Necessary and sufficient conditions for the well e^(−r²) − e^(−4r²) to bind

In the continuum in three dimensions, H = −∇² − g v(r) (ħ = 1, mass ½), with v(r) = e^(−r²) − e^(−4r²). For angular momenta ℓ = 0, 1, 4, 5, 6, 7 and 10, bound the coupling at which the first bound state appears.

Bounds and their coefficients are rounded outwards (lower bounds down, sufficient couplings up). The table of lower bounds and the errors come from the printed numbers.

With t = ln r and λ = ℓ + ½, a sector binds exactly when some w(t), which stands for √r times the radial function, has ∫(w′² + λ²w²) dt < g∫q w² dt, where q = r²v. Hölder's inequality and the sharp Sobolev inequality on the line then require g^p I(p) ≥ C(2λ)^(2p−1), with I(p) = ∫q^p dt and C = p^p Γ(p)²/((p − 1)^(p−1) Γ(2p)) (Glaser–Martin–Grosse–Thirring). p = 1 is Bargmann's condition.

I(1) = ∫ r(e^(−r²) − e^(−4r²)) dr = 3/8 = 0.375, so g ≥ 16λ/3
I(5/4) = ∫ r^(3/2) (e^(−r²) − e^(−4r²))^(5/4) dr ≈ 0.257594, so g ≥ 7.6315λ^(6/5)
I(3/2) = ∫ r²(e^(−r²) − e^(−4r²))^(3/2) dr ≈ 0.180848, so g ≥ 7.9855λ^(4/3)
I(2) = ∫ r³(e^(−r²) − e^(−4r²))² dr = 297/3200 = 0.0928125, so g ≥ 7.5804λ^(3/2)
I(3) = ∫ r⁵(e^(−r²) − e^(−4r²))³ dr = 415/15552 ≈ 0.0266847, so g ≥ 6.4618λ^(5/3)
I(4) = ∫ r⁷(e^(−r²) − e^(−4r²))⁴ dr = 22882011816483/2808830402560000 ≈ 0.00814646, so g ≥ 5.7114λ^(7/4)
I(6) = ∫ r¹¹(e^(−r²) − e^(−4r²))⁶ dr = 78464166359381/94850468536320000 ≈ 0.000827241, so g ≥ 4.8696λ^(11/6)
p → ∞ is Hardy's bound. q peaks at r ≈ 1.06, where dq/dr = (2r − 2r³)e^(−r²) + (8r³ − 2r)e^(−4r²) vanishes, and q ≤ 0.35275 gives g ≥ 2.8348λ².

The resulting lower bounds on g are:
ℓ | p = 1 | 5/4 | 3/2 | 2 | 3 | 4 | 6 | ∞
0 | 2.66 | 3.321 | 3.16 | 2.68 | 2.03 | 1.69 | 1.36 | 0.708
1 | 8.00 | 12.4 | 13.71 | 13.92 | 12.7 | 11.6 | 10.2 | 6.37
4 | 24.0 | 46.3 | 59.3 | 72.3 | 79.25 | 79.40 | 76.7 | 57.4
5 | 29.3 | 59.0 | 77.5 | 97.7 | 110.7 | 112.81 | 110.8 | 85.7
6 | 34.6 | 72.1 | 96.8 | 125 | 146.2 | 151.12 | 150.6 | 119
7 | 40.0 | 85.6 | 117 | 155 | 185 | 194.1 | 195.78 | 159
10 | 56.0 | 128 | 183 | 257 | 325 | 349 | 362.80 | 312

Martin's s-wave condition is g² ∫v dr ∫r²v dr ≥ 1. Here ∫v dr = √π/4 ≈ 0.443113 and ∫r²v dr = 7√π/32 ≈ 0.387724, so g ≥ 2.41.

Any trial w gives a sufficient coupling, the left side's integral over the right's. Calogero's has a kink at r = R, and the Sobolev optimizers are smooth.
ℓ = 0: √min(r/R, R/r) with R = 1 gives 1/0.27396, or 3.66. √sech(ln(r/0.97)) gives (3π/8)/0.345417, or 3.411.
ℓ = 1: min(r/R, R/r)^(3/2) with R = 1 gives 3/0.17008, or 17.7. sech(3 ln(r)/2) gives 4/0.282824, or 14.144.
ℓ = 4: min(r/R, R/r)^(9/2) with R = 1 gives 9/0.073321, or 122.8. sech³(3 ln(r)/2) gives (576/35)/0.205398, or 80.13.
ℓ = 5: min(r/R, R/r)^(11/2) with R = 1 gives 11/0.061060, or 181. sech³(11 ln(r)/6) gives (704/35)/0.177628, or 113.24.
ℓ = 6: min(r/R, R/r)^(13/2) with R = 1 gives 13/0.052225, or 249. sech³(13 ln(r)/6) gives (832/35)/0.155646, or 152.73.
ℓ = 7: min(r/R, R/r)^(15/2) with R = 1 gives 15/0.045579, or 330. sech⁵(3 ln(r)/2) gives (2560/77)/0.168574, or 197.23.
ℓ = 10: min(r/R, R/r)^(21/2) with R = 1 gives 21/0.032906, or 639. sech⁵(21 ln(r)/10) gives (512/11)/0.127089, or 366.3.

A validated node count gives the true thresholds, and relative errors are measured from the middle of its interval. The table has them for the better upper bound and for the best finite p above. Its last columns share out the latter's loss, unless that is negligible, between the two inequalities, in the true state (uncertified).
ℓ | between | upper bound's error | p | its error | Hölder's share | Sobolev's
0 | 3.3324 and 3.3325 | 2.4% | 5/4 | 0.34% | 88% | 12%
1 | 14.0722 and 14.0723 | 0.51% | 2 | 1.1% | 71% | 29%
4 | 79.760 and 79.761 | 0.46% | 4 | 0.45% | 60% | 40%
5 | 112.932 and 112.933 | 0.27% | 4 | 0.11% | 74% | 26%
6 | 151.761 and 151.762 | 0.64% | 4 | 0.42% | 58% | 42%
7 | 196.252 and 196.253 | 0.50% | 6 | 0.24% | 57% | 43%
10 | 363.718 and 363.719 | 0.71% | 6 | 0.25% | 55% | 45%